The mixture A₁₀B₂ in a one-dimensional trap, with contact forces

Ten bosons A of mass 4 and two bosons B of mass 3 move in ℝ, each with p²/2m + ½mx² (ħ = ω = 1). A pair at distance r has V = 0 for AA, V = 0.4δ(r) for AB and V = 0.1δ(r) for BB. E is the ground-state energy.

Bounds, including those on the pairs' levels, are rounded outwards (lower ones down, upper ones up). The gap and percentages come from the printed numbers.

The total mass is 40 + 6 = 46. Post's identity makes H − 1/2 a sum of pair terms ½wp² + ½kr² + V, with k = mm′/46 and w = (m + m′)²/(46mm′). For gδ(r) the lowest level is η√(wk), where 2Γ(¾ − η/2)/Γ(¼ − η/2) = −γ and γ = g/(w³k)^¼.
pair | number | k | w | √(wk) | γ | η | level ≥
AA | 45 | 8/23 | 2/23 | 0.1739 | 0 | 0.5000 | 0.0869
AB | 20 | 6/23 | 49/552 | 0.15217 | 3.4416 | 1.22077 | 0.1857
BB | 1 | 9/46 | 2/23 | 0.130435 | 0.93897 | 0.876313 | 0.1143
So E ≥ 0.5 + 45 × 0.0869 + 20 × 0.1857 + 0.1143 = 8.2388.

The internal kinetic energy of A₁₀ and B₂ can be reshared, since any normalized mix of pᵢ − P/N, pⱼ − P′/N′ and two species' relative momentum is conjugate to r, with P and P′ their total momenta. A share s from N bosons of total mass M gives like pairs w = 4s/M, and n unlike pairs √w = Σ√(s(N − 1)²/Mn) + √((M + M′)²/46MM′n). A gives 0.73 (was 20/23) to AA and 0.27 (was 3/23) to AB; B gives 0.926 (was 20/23) to AB and 0.074 (was 3/23) to BB (30 ms to optimize).
pair | w, rounded down | √(wk) | γ | η | level ≥
AA | 0.73 × 1/10 ≥ 0.073000 | 0.1593 | 0 | 0.5000 | 0.0796
AB | [√(0.27 × 81/800) + √(0.926 × 1/120) + √(23/2400)]² ≥ 0.12325 | 0.1793 | 2.691 | 1.1621 | 0.2083
BB | 0.074 × 2/3 ≥ 0.049333 | 0.09825 | 1.4364 | 0.9918 | 0.0974
Now E ≥ 0.5 + 45 × 0.0796 + 20 × 0.2083 + 0.0974 = 8.3454.

From above take exp(−½Σar²), with a = 0.36 for AA, 0.061 for AB and 0.27 for BB. A pair has ⟨r²⟩ = (1/2)R and ⟨δ⟩ = 1/√(πR), where R is its resistance in a network of conductances a. Modes within A have stiffness 10 × 0.36 + 2 × 0.061 = 3.722 and within B have stiffness 10 × 0.061 + 2 × 0.27 = 1.15. Energies are rounded up.
pair | R | (1/4)a(1/m + 1/m′) | (1/4)kR | ⟨V⟩ | all such pairs
AA | 2/3.722 ≈ 0.5373 | 0.0450 | 0.0468 | 0 | 4.1310
AB | (9/10)/3.722 + (1/2)/1.15 + 1/1.220 ≈ 1.4963 | 0.0089 | 0.0976 | 0.1845 | 5.8200
BB | 2/1.15 ≈ 1.739 | 0.0450 | 0.0851 | 0.0428 | 0.1729
With the centre of mass, E ≤ 10.6239.

So 8.3454 ≤ E ≤ 10.6239. The gap 2.2785 is 61% of the trial state's Σ|⟨V⟩| = 3.73, and resharing closed 4% of Post's. Gaussians of the unrounded widths overshoot the reshared levels by totals of 0.0523 for AA, 1.8879 for AB and 0.0376 for BB, leaving 0.3007 for the trial state's extra kinetic energy and rounding.

Changing only AB gives:
V for AB | A's share to AB | Post | reshared | upper
−0.4δ(r) | 0.85 | −13.438 | −4.328 | −1.687
0.2δ(r) | 0.18 | 7.696 | 7.710 | 8.608
0.8δ(r) | 0.379 | 8.622 | 8.916 | 13.901